Sums of squares for a spin-½ chain with XXZ and YY terms

Each site n ∈ ℤ has a spin ½, with Pauli matrices Xₙ, Yₙ, Zₙ, and

H = Σₙ [XₙXₙ₊₁Zₙ₊₂ − 1.5 YₙYₙ₊₁].

Bound the ground-state energy per site, e, by writing H as a constant plus squares.

Bounds are rounded outwards (lower ones down, upper ones up). Gaps come from the printed numbers.

Term by term, e ≥ −2.5. Anticommuting terms do better: (X₁X₂Z₃ − 1.5Y₃Y₄)² = 3.25, so e ≥ −√3.25 ≥ −1.803.

A square A†A has a nonnegative mean, and a Pauli string's lies in [−1, 1]. Write ≃ for equality once summed over translates.
A = 1 − Y₁Y₂ − Y₂Y₃ + Y₁Y₃ has A†A = 4 − 4Y₁Y₂ − 4Y₂Y₃ + 4Y₁Y₃ ≃ 4 − 8Y₁Y₂ + 4Y₁Y₃.
B = 4 − 3Y₁Y₃ + 2X₂X₃Z₄ + 2X₃X₄Z₅ has B†B = 33 − 24Y₁Y₃ + 16X₂X₃Z₄ + 16X₃X₄Z₅ ≃ 33 − 24Y₁Y₃ + 32X₁X₂Z₃.
The summand of H is then ≃ 0.1875 A†A + 0.03125 B†B − 1.78125, so e ≥ −1.78125.

Matrix-product states of bond dimension χ give e ≤ −1.524 (χ = 2), −1.579 (χ = 4), −1.653 (χ = 8) and −1.654 (χ = 16 to 32). From its unrounded means, the best has ⟨A†A⟩ = 0.0088 and ⟨B†B⟩ = 4.0. With their weights these contribute 0.002 + 0.125 = 0.127, which up to rounding is its excess over −1.78125. The best product state found has −1.500, which puts the correlation energy at about 0.154. Gaps to −1.654 below are fractions of that.

A semidefinite program finds the best squares built from all strings, of limited length, in a window of sites, with leftover terms of H bounded by their size:

most factors | most sites spanned | window | strings | e ≥ | gap | time
1 | 1 | 4 | 13 | −2.5 | 549% | 0.02 s
1 | 1 | 12 | 37 | −2.5 | 549% | 0.02 s
2 | 2 | 4 | 40 | −1.803 | 97% | 0.03 s
2 | 2 | 10 | 112 | −1.771 | 76% | 0.06 s
2 | 3 | 6 | 100 | −1.768 | 74% | 0.06 s
3 | 3 | 4 | 112 | −1.773 | 77% | 0.04 s
3 | 3 | 6 | 208 | −1.764 | 71% | 0.09 s
2 | 3 | 10 | 184 | −1.749 | 62% | 0.1 s
3 | 3 | 8 | 304 | −1.700 | 30% | 0.3 s
3 | 3 | 12 | 496 | −1.691 | 24% | 1 s
3 | 4 | 6 | 397 | −1.764 | 71% | 0.2 s
4 | 4 | 6 | 640 | −1.764 | 71% | 0.9 s
4 | 4 | 8 | 1024 | −1.686 | 21% | 14 s

So −1.686 ≤ e ≤ −1.654. The lower bound comes from the row (4, 4, 8), by a separate certificate that is not printed. The row (3, 3, 8) falls from −1.700 to −1.703 when the squares may not use YₙXₙ₊₁Yₙ₊₂ anywhere, −1.703 without Xₙ, −1.703 without YₙZₙ₊₁Yₙ₊₂, −1.702 without Zₙ, −1.702 without ZₙYₙ₊₁, −1.702 without YₙZₙ₊₁, −1.702 without YₙXₙ₊₁ and −1.702 without XₙYₙ₊₁. Other strings, which it uses no more than these, were not tested.

uncertified mean | best row's optimum | trial state
XₙXₙ₊₁Zₙ₊₂ | −0.350 | −0.287
YₙYₙ₊₁ | 0.891 | 0.911
YₙYₙ₊₂ | 0.783 | 0.825